Consistent marginals for the spin-(1, 3/2) XXZ bond-alternating chain with rhombic anisotropy

Each cell n ∈ ℤ has spins aₙ and bₙ of lengths 1 and 3/2 (ħ = 1), and

H = Σₙ [aˣₙbˣₙ + aʸₙbʸₙ − 0.5 aᶻₙbᶻₙ − 1.5 (bˣₙaˣₙ₊₁ + bʸₙaʸₙ₊₁) + 0.75 bᶻₙaᶻₙ₊₁ − 0.25 [(aˣₙ)² − (aʸₙ)² + (bˣₙ)² − (bʸₙ)²]].

Bound the ground-state energy per cell, e, by requiring a cluster's density matrix to look translation invariant.

Gaps and percentages come from the printed, rounded numbers, unless stated otherwise.

On the consecutive sites b₁, a₂, b₂, sharing each term equally among its copies gives

K = aˣ₂bˣ₂ + aʸ₂bʸ₂ − (1/2) aᶻ₂bᶻ₂ − (3/2) (bˣ₁aˣ₂ + bʸ₁aʸ₂) + (3/4) bᶻ₁aᶻ₂ − (1/4) [(aˣ₂)² − (aʸ₂)²] − (1/8) [(bˣ₁)² − (bʸ₁)² + (bˣ₂)² − (bʸ₂)²],

whose translates add up to H. The sectors of K begin at −4.7444 for even parity of the number of steps down from all spins up and −4.740 for odd. So e ≥ −4.7444 (bounds are verified and rounded outwards). Averaged over translations, the true state has the same reduced density matrix (marginal) on b₁ and b₂, and minimizing ⟨K⟩ under that condition raises the bound to −4.6671. To see what matters, each row below requires one more operator to have the same mean on all its copies in the cluster. Each was picked for its gain and simplicity, from up to 13 tried at that step.

operator | copies' means in the previous optimal density matrix | e ≥ | part of the full gain so far
(bˣₙ)² | 1.97, 2.18 | −4.6714 | 94%
(bˣₙ)² − (bʸₙ)² | 1.08, 0.94 | −4.6671 | 100%

The multipliers of these conditions add terms that cancel between translates. Rounded, they give the certificate

K′ = aˣ₂bˣ₂ + aʸ₂bʸ₂ − 0.5 aᶻ₂bᶻ₂ − 1.5 (bˣ₁aˣ₂ + bʸ₁aʸ₂) + 0.75 bᶻ₁aᶻ₂ − 0.25 [(aˣ₂)² − (aʸ₂)²] − 0.1 [(bˣ₁)² − (bʸ₁)²] − 0.15 [(bˣ₂)² − (bʸ₂)²] − 0.5 (bˣ₁)² + 0.5 (bˣ₂)².

The sectors of K′ begin at −4.6698 for even parity and −4.666 for odd. So e ≥ −4.6698. The last row's −4.6671 uses the multipliers before rounding, in a separate certificate.

On a₁…b₂, equal shares give −4.778, and equal marginals on a₁b₁ and a₂b₂ give −4.656.

operator | copies' means in the previous optimal density matrix | e ≥ | part of the full gain so far | lost if only this row is dropped (from unrounded values)
(bˣₙ)² | 1.96, 2.22 | −4.704 | 61% | 13%
(aˣₙ)² | 0.99, 0.90 | −4.666 | 92% | 1%
(bˣₙ)² − (bʸₙ)² | 1.14, 1.47 | −4.660 | 97% | 3%
aˣₙbˣₙ | −1.257, −1.238 | −4.657 | 99% | 2%

Rounded, the multipliers of these conditions give

K″ = 0.5 (aˣ₁bˣ₁ + aʸ₁bʸ₁) + 0.5 (aˣ₂bˣ₂ + aʸ₂bʸ₂) − 0.25 aᶻ₁bᶻ₁ − 0.25 aᶻ₂bᶻ₂ − 1.5 (bˣ₁aˣ₂ + bʸ₁aʸ₂) + 0.75 bᶻ₁aᶻ₂ − 0.125 [(aˣ₁)² − (aʸ₁)²] − 0.125 [(aˣ₂)² − (aʸ₂)²] − 0.2 [(bˣ₁)² − (bʸ₁)²] − 0.05 [(bˣ₂)² − (bʸ₂)²] − 0.4 (bˣ₁)² + 0.4 (bˣ₂)² + 0.2 (aˣ₁)² − 0.2 (aˣ₂)² − 0.3 aˣ₁bˣ₁ + 0.3 aˣ₂bˣ₂.

The sectors of K″ begin at −4.660 for even parity and −4.661 for odd. So e ≥ −4.661. The last row's −4.657 uses the multipliers before rounding, and the full −4.656 uses all the conditions, in separate certificates.

Matrix-product states of bond dimension χ give e ≤ −4.590 (χ = 2), −4.6147 (χ = 4) and −4.6149 (χ = 8 to 32). The best product state found has −4.2602, so the correlation energy is about 0.3547. The table's three lower bounds impose no condition, equal means for the terms of H, and equal marginals. The gap from the third to −4.6149 is given relative to the correlation energy.

best cluster tried of each length | states | no condition | terms of H | marginals | gap | time
b₁a₂b₂ | 48 | −4.7444 | −4.730 | −4.6671 | 15% | 0.02 s
a₁…b₂ | 144 | −4.778 | −4.698 | −4.656 | 12% | 0.07 s
b₁…b₃ | 576 | −4.680 | −4.639 | −4.6208 | 1.7% | 3 s

Hence −4.6208 ≤ e ≤ −4.6149. The lower bound comes from the marginals on b₁…b₃, by a separate certificate that is not printed. On b₁…b₃, operators outside H close 76% of the gap left at −4.639.

uncertified mean | optimum on 3 spins | on 5 | trial state
aˣₙbˣₙ + aʸₙbʸₙ | −1.495 | −1.433 | −1.424
aᶻₙbᶻₙ | −0.084 | −0.051 | −0.049
bˣₙaˣₙ₊₁ + bʸₙaʸₙ₊₁ | 1.739 | 1.715 | 1.711
bᶻₙaᶻₙ₊₁ | −0.331 | −0.312 | −0.308
(aˣₙ)² − (aʸₙ)² | 0.331 | 0.380 | 0.391
(bˣₙ)² − (bʸₙ)² | 1.099 | 1.244 | 1.278
(bˣₙ)² | 2.036 | 2.088 | 2.102

The optimum has entropy 1.16 bits on b₁a₂b₂ but 1.48 on b₁, a drop that no translation-invariant state can have. On b₁…b₃ the drop is 0.26 bits.

With coefficient g on O = (aˣₙ)² − (aʸₙ)² + (bˣₙ)² − (bʸₙ)², equal marginals within b₁…b₃ and freshly optimized trial states with χ ≤ 16 give:

g | e ≥ | e ≤ | product state | gap | ⟨O⟩ at the optimum | in the trial state
−0.125 | −4.438 | −4.419 | −4.003 | 4.6% | 1.237 | 1.439
−0.25 | −4.6208 | −4.6149 | −4.2602 | 1.7% | 1.624 | 1.669
−0.375 | −4.8353 | −4.8327 | −4.5219 | 0.84% | 1.791 | 1.805
−0.5 | −5.0660 | −5.0645 | −4.7871 | 0.54% | 1.893 | 1.899
−0.75 | −5.55676 | −5.55613 | −5.32663 | 0.27% | 2.022 | 2.024